Closed walks for free fermions on an open ladder of five rungs

Each site has one fermion mode, and the number of particles is free. Enclose the lowest eigenvalue E₀ of
  (a) H = (−c₁†c₂ − c₁†c₃ − c₂†c₄ − c₃†c₄ − c₃†c₅ − c₄†c₆ − c₅†c₆ − c₅†c₇ − c₆†c₈ − c₇†c₈ − c₇†c₉ − c₈†c₁₀ − c₉†c₁₀ + h.c.) + c₁†c₁ + c₂†c₂ − c₃†c₃ − c₄†c₄ − c₅†c₅ − c₆†c₆ − c₇†c₇ − c₈†c₈ + c₉†c₉ + c₁₀†c₁₀
  (b) H = (−3c₁†c₂ − c₁†c₃ − c₂†c₄ − 2c₃†c₄ − c₃†c₅ − c₄†c₆ − 2c₅†c₆ − c₅†c₇ − c₆†c₈ − 2c₇†c₈ − c₇†c₉ − c₈†c₁₀ − 3c₉†c₁₀ + h.c.)
  (c) H = (−c₁†c₂ − c₁†c₃ − c₂†c₄ − c₃†c₄ − c₃†c₅ − c₄†c₆ − c₅†c₆ − c₅†c₇ − c₆†c₈ − c₇†c₈ − c₇†c₉ − c₈†c₁₀ − c₉†c₁₀ + h.c.)

Bounds, including intermediate ones, are rounded outwards (lower ones down, upper ones up). Percentages come from the rounded numbers as printed.

(a) Let T be the one-particle matrix. Filling its negative levels gives E₀ = (tr T − S)/2, with S = tr |T|. S is bounded through the traces of powers of T, which are sums over closed walks. Here tr T = −2. Applied to each site's unit vector, T, T² and T³ give
  site 1 (and 2, 9, 10, in another order): (1, −1, −1, 0, 0, 0, 0, 0, 0, 0), (3, −2, 0, 2, 1, 0, 0, 0, 0, 0), (5, −7, −6, 0, −1, −3, −1, 0, 0, 0)
  site 3 (and 4, 7, 8): (−1, 0, −1, −1, −1, 0, 0, 0, 0, 0), (0, 2, 4, 2, 2, 2, 1, 0, 0, 0), (−6, 0, −8, −10, −9, −6, −3, −3, −1, 0)
  site 5 (and 6): (0, 0, −1, 0, −1, −1, −1, 0, 0, 0), (1, 0, 2, 2, 4, 2, 2, 2, 1, 0), (−1, −3, −9, −6, −10, −10, −9, −6, −1, −3)
Their squared norms add up to tr T² = 4·3 + 4·4 + 2·4 = 36, tr T⁴ = 4·18 + 4·33 + 2·38 = 280 and tr T⁶ = 4·121 + 4·336 + 2·454 = 2736. By Hölder's inequality, √((tr T²)³/tr T⁴) ≤ S ≤ √(n tr T²) for n sites. That is √(36³/280) ≤ S ≤ √(10·36), or 12.9084 ≤ S ≤ 18.9737.

By the rows' sums of absolute values, every level has a size x between 0 and 4. Sum over the levels a polynomial that is nonnegative there, and whose only odd power is x:
  (2x − 3)²(4 − x)(x + 7) = −4x⁴ + 139x² − 363x + 252, so S ≤ (−4·280 + 139·36 + 252·10)/363 = 6404/363 ≤ 17.6419
  (2x² − 9x + 8)²(4x² + 36x + 97) = 16x⁶ − 456x⁴ + 6033x² − 11664x + 6208, so S ≤ (16·2736 − 456·280 + 6033·36 + 6208·10)/11664 ≤ 16.7494
  x(2x − 5)²(4 − x)(36x² + 324x + 845) = −144x⁶ + 4504x⁴ − 56325x² + 84500x, so S ≥ (144·2736 − 4504·280 + 56325·36)/84500 ≥ 13.7344
Finally, E₀ = (−2 − S)/2.

Hence −9.3747 ≤ E₀ ≤ −7.8672, a gap of 22% of the upper bound's depth below the spectrum's mean (at −1). Numerically (uncertified) E₀ ≈ −8.9515, so the upper bound has 72% of the slack.

(b) Here tr T = 0. Applied to each site's unit vector, T, T² and T³ give
  site 1 (and 2, 9, 10): (0, −3, −1, 0, 0, 0, 0, 0, 0, 0), (10, 0, 0, 5, 1, 0, 0, 0, 0, 0), (0, −35, −21, 0, 0, −7, −1, 0, 0, 0)
  site 3 (and 4, 7, 8): (−1, 0, 0, −2, −1, 0, 0, 0, 0, 0), (0, 5, 6, 0, 0, 4, 1, 0, 0, 0), (−21, 0, 0, −21, −15, 0, 0, −6, −1, 0)
  site 5 (and 6): (0, 0, −1, 0, 0, −2, −1, 0, 0, 0), (1, 0, 0, 4, 6, 0, 0, 4, 1, 0), (0, −7, −15, 0, 0, −20, −15, 0, 0, −7)
So tr T² = 4·10 + 4·6 + 2·6 = 76, tr T⁴ = 4·126 + 4·78 + 2·70 = 956 and tr T⁶ = 4·1716 + 4·1144 + 2·948 = 13336. By Hölder's inequality, √(76³/956) ≤ S ≤ √(10·76), or 21.4284 ≤ S ≤ 27.5681.

Now x ≤ 4:
  (x − 2)²(4 − x)(x + 8) = −x⁴ + 44x² − 144x + 128, so S ≤ (−956 + 44·76 + 128·10)/144 = 917/36 ≤ 25.4723
  (x² − 5x + 5)²(x² + 10x + 30) = x⁶ − 35x⁴ + 575x² − 1250x + 750, so S ≤ (13336 − 35·956 + 575·76 + 750·10)/1250 = 24.8608
  x(x − 3)²(4 − x)(5x² + 50x + 147) = −5x⁶ + 188x⁴ − 3051x² + 5292x, so S ≥ (5·13336 − 188·956 + 3051·76)/5292 ≥ 22.4542
Finally, E₀ = −S/2.

Hence −12.4304 ≤ E₀ ≤ −11.2271, a gap of 11% of the upper bound's depth below the spectrum's mean (at 0). Numerically E₀ ≈ −12.0000, so the upper bound has 64% of the slack.

(c) Here tr T = 0. Applied to each site's unit vector, T, T² and T³ give
  site 1 (and 2, 9, 10): (0, −1, −1, 0, 0, 0, 0, 0, 0, 0), (2, 0, 0, 2, 1, 0, 0, 0, 0, 0), (0, −4, −5, 0, 0, −3, −1, 0, 0, 0)
  site 3 (and 4, 7, 8): (−1, 0, 0, −1, −1, 0, 0, 0, 0, 0), (0, 2, 3, 0, 0, 2, 1, 0, 0, 0), (−5, 0, 0, −7, −6, 0, 0, −3, −1, 0)
  site 5 (and 6): (0, 0, −1, 0, 0, −1, −1, 0, 0, 0), (1, 0, 0, 2, 3, 0, 0, 2, 1, 0), (0, −3, −6, 0, 0, −7, −6, 0, 0, −3)
So tr T² = 4·2 + 4·3 + 2·3 = 26, tr T⁴ = 4·9 + 4·18 + 2·19 = 146 and tr T⁶ = 4·51 + 4·120 + 2·139 = 962. By Hölder's inequality, √(26³/146) ≤ S ≤ √(10·26), or 10.9719 ≤ S ≤ 16.1246.

Now x ≤ 3:
  (x − 1)²(3 − x)(x + 5) = −x⁴ + 18x² − 32x + 15, so S ≤ (−146 + 18·26 + 15·10)/32 = 59/4 = 14.75
  (2x² − 7x + 5)²(4x² + 28x + 59) = 16x⁶ − 272x⁴ + 2211x² − 3430x + 1475, so S ≤ (16·962 − 272·146 + 2211·26 + 1475·10)/3430 ≤ 13.9697
  x(x − 2)²(3 − x)(7x² + 49x + 100) = −7x⁶ + 131x⁴ − 1012x² + 1200x, so S ≥ (7·962 − 131·146 + 1012·26)/1200 = 58/5 = 11.6
Finally, E₀ = −S/2.

Hence −6.9849 ≤ E₀ ≤ −5.8, a gap of 20% of the upper bound's depth below the spectrum's mean (at 0). Numerically E₀ ≈ −6.4641, so the upper bound has 56% of the slack.